Consistent marginals for the spin-½ Heisenberg AB₂ chain with a field along z

Each cell n ∈ ℤ has spins aₙ, bₙ and cₙ of length ½ (ħ = 1), and

H = Σₙ [aₙ·bₙ + aₙ·cₙ + bₙ·aₙ₊₁ + cₙ·aₙ₊₁ − aᶻₙ − bᶻₙ − cᶻₙ].

Bound the ground-state energy per cell, e, by requiring a cluster's density matrix to look translation invariant.

Gaps and percentages come from the printed, rounded numbers, unless stated otherwise.

On the consecutive sites a₁, b₁, c₁, a₂, b₂, c₂ (written a₁…c₂), sharing each term equally among its copies gives

K = (1/2) (a₁·b₁ + a₂·b₂ + a₁·c₁ + a₂·c₂) + b₁·a₂ + c₁·a₂ − (1/2) (aᶻ₁ + aᶻ₂ + bᶻ₁ + bᶻ₂ + cᶻ₁ + cᶻ₂),

whose translates add up to H. The lowest sectors of K begin at −1.624 for total Sᶻ = 0 (20 states), −2.124 for 1 (15) and −2 for 2 (6). The lowest is a root of 32λ³ + 112λ² + 94λ + 1. So e ≥ −2.124 (bounds are verified and rounded outwards). Averaged over translations, the true state has the same reduced density matrix (marginal) on a₁b₁c₁ and a₂b₂c₂, and minimizing ⟨K⟩ under that condition raises the bound to −2.00001. To see what matters, each row below requires one more operator to have the same mean on all its copies in the cluster. Each was picked for its gain and simplicity, from up to 13 tried at that step.

operator | copies' means in the previous optimal density matrix | e ≥ | part of the full gain so far | lost if only this row is dropped (from unrounded values)
bᶻₙcᶻₙ | 0.09, 0.22 | −2.041 | 67% | 2%
aₙ·bₙ | −0.41, −0.33 | −2.034 | 73% | under 0.1%
cᶻₙ | 0.30, 0.41 | −2.022 | 82% | 26%
bᶻₙ | 0.341, 0.417 | −2.001 | 99% | 17%

The multipliers of these conditions add terms that cancel between translates. Rounded, they give the certificate

K′ = 0.5 a₁·b₁ + 0.5 a₂·b₂ + 0.5 a₁·c₁ + 0.5 a₂·c₂ + b₁·a₂ + c₁·a₂ − 0.5 aᶻ₁ − 0.5 aᶻ₂ − bᶻ₁ − cᶻ₁ + 0.25 bᶻ₁cᶻ₁ − 0.25 bᶻ₂cᶻ₂.

The lowest sectors of K′ begin at −1.890 for total Sᶻ = 0, −2.004 for 1 and −1.935 for 2. So e ≥ −2.004. The last row's −2.001 uses the multipliers before rounding, and the full −2.00001 uses all the conditions, in separate certificates.

Matrix-product states of bond dimension χ give e ≤ −1.837 (χ = 2), −1.9537 (χ = 4) and −1.9540 (χ = 8 to 32). The best product state found has −1.5000, so the correlation energy is about 0.4540. The table's three lower bounds impose no condition, equal means for the terms of H, and equal marginals. The gap from the third to −1.9540 is given relative to the correlation energy.

best cluster tried of each length | states | no condition | terms of H | marginals | gap | time
a₁…a₂ | 16 | −2.149 | −2.149 | −2.149 | 43% | 0.04 s
a₁…b₂ | 32 | −2.164 | −2.087 | −2.084 | 29% | 0.06 s
a₁…c₂ | 64 | −2.124 | −2.002 | −2.00001 | 10% | 0.07 s
a₁…a₃ | 128 | −2.051 | −1.966 | −1.965 | 2.4% | 0.1 s
a₁…b₃ | 256 | −2.060 | −1.966 | −1.9630 | 2.0% | 0.3 s
a₁…c₃ | 512 | −2.059 | −1.9633 | −1.9626 | 1.9% | 0.7 s
a₁…a₄ | 1024 | −2.020 | −1.9570 | −1.9563 | 0.51% | 7 s

Hence −1.9563 ≤ e ≤ −1.9540. The lower bound comes from the marginals on a₁…a₄, by a separate certificate that is not printed. On a₁…a₄, operators outside H close 23% of the gap left at −1.9570.

uncertified mean | optimum on 6 spins | on 10 | trial state
aₙ·bₙ | −0.375 | −0.364 | −0.364
aₙ·cₙ | −0.375 | −0.364 | −0.364
bₙ·aₙ₊₁ | −0.375 | −0.364 | −0.364
cₙ·aₙ₊₁ | −0.375 | −0.364 | −0.364
aᶻₙ | −0.250 | −0.287 | −0.292
bᶻₙ | 0.375 | 0.393 | 0.396
cᶻₙ | 0.375 | 0.393 | 0.396
bᶻₙcᶻₙ | 0.142 | 0.163 | 0.166

The optimum has entropy under 0.01 bits on a₁…c₂ but 1.00 on a₁b₁c₁, a drop that no translation-invariant state can have. On a₁…a₄ the drop is 0.25 bits.

With coefficient g on O = aᶻₙ + bᶻₙ + cᶻₙ, equal marginals within a₁…c₃ and freshly optimized trial states with χ ≤ 16 give:

g | e ≥ | e ≤ | product state | gap | ⟨O⟩ at the optimum | in the trial state
−0.25 | −1.5876 | −1.5790 | −1.1250 | 1.9% | 0.500 | 0.500
−0.5 | −1.7126 | −1.7040 | −1.2500 | 1.9% | 0.500 | 0.500
−1 | −1.9626 | −1.9540 | −1.5000 | 1.9% | 0.500 | 0.500
−1.5 | −2.2126 | −2.2040 | −1.8125 | 2.2% | 0.500 | 0.500
−2 | −2.521 | −2.491 | −2.250 | 12% | 0.833 | 0.739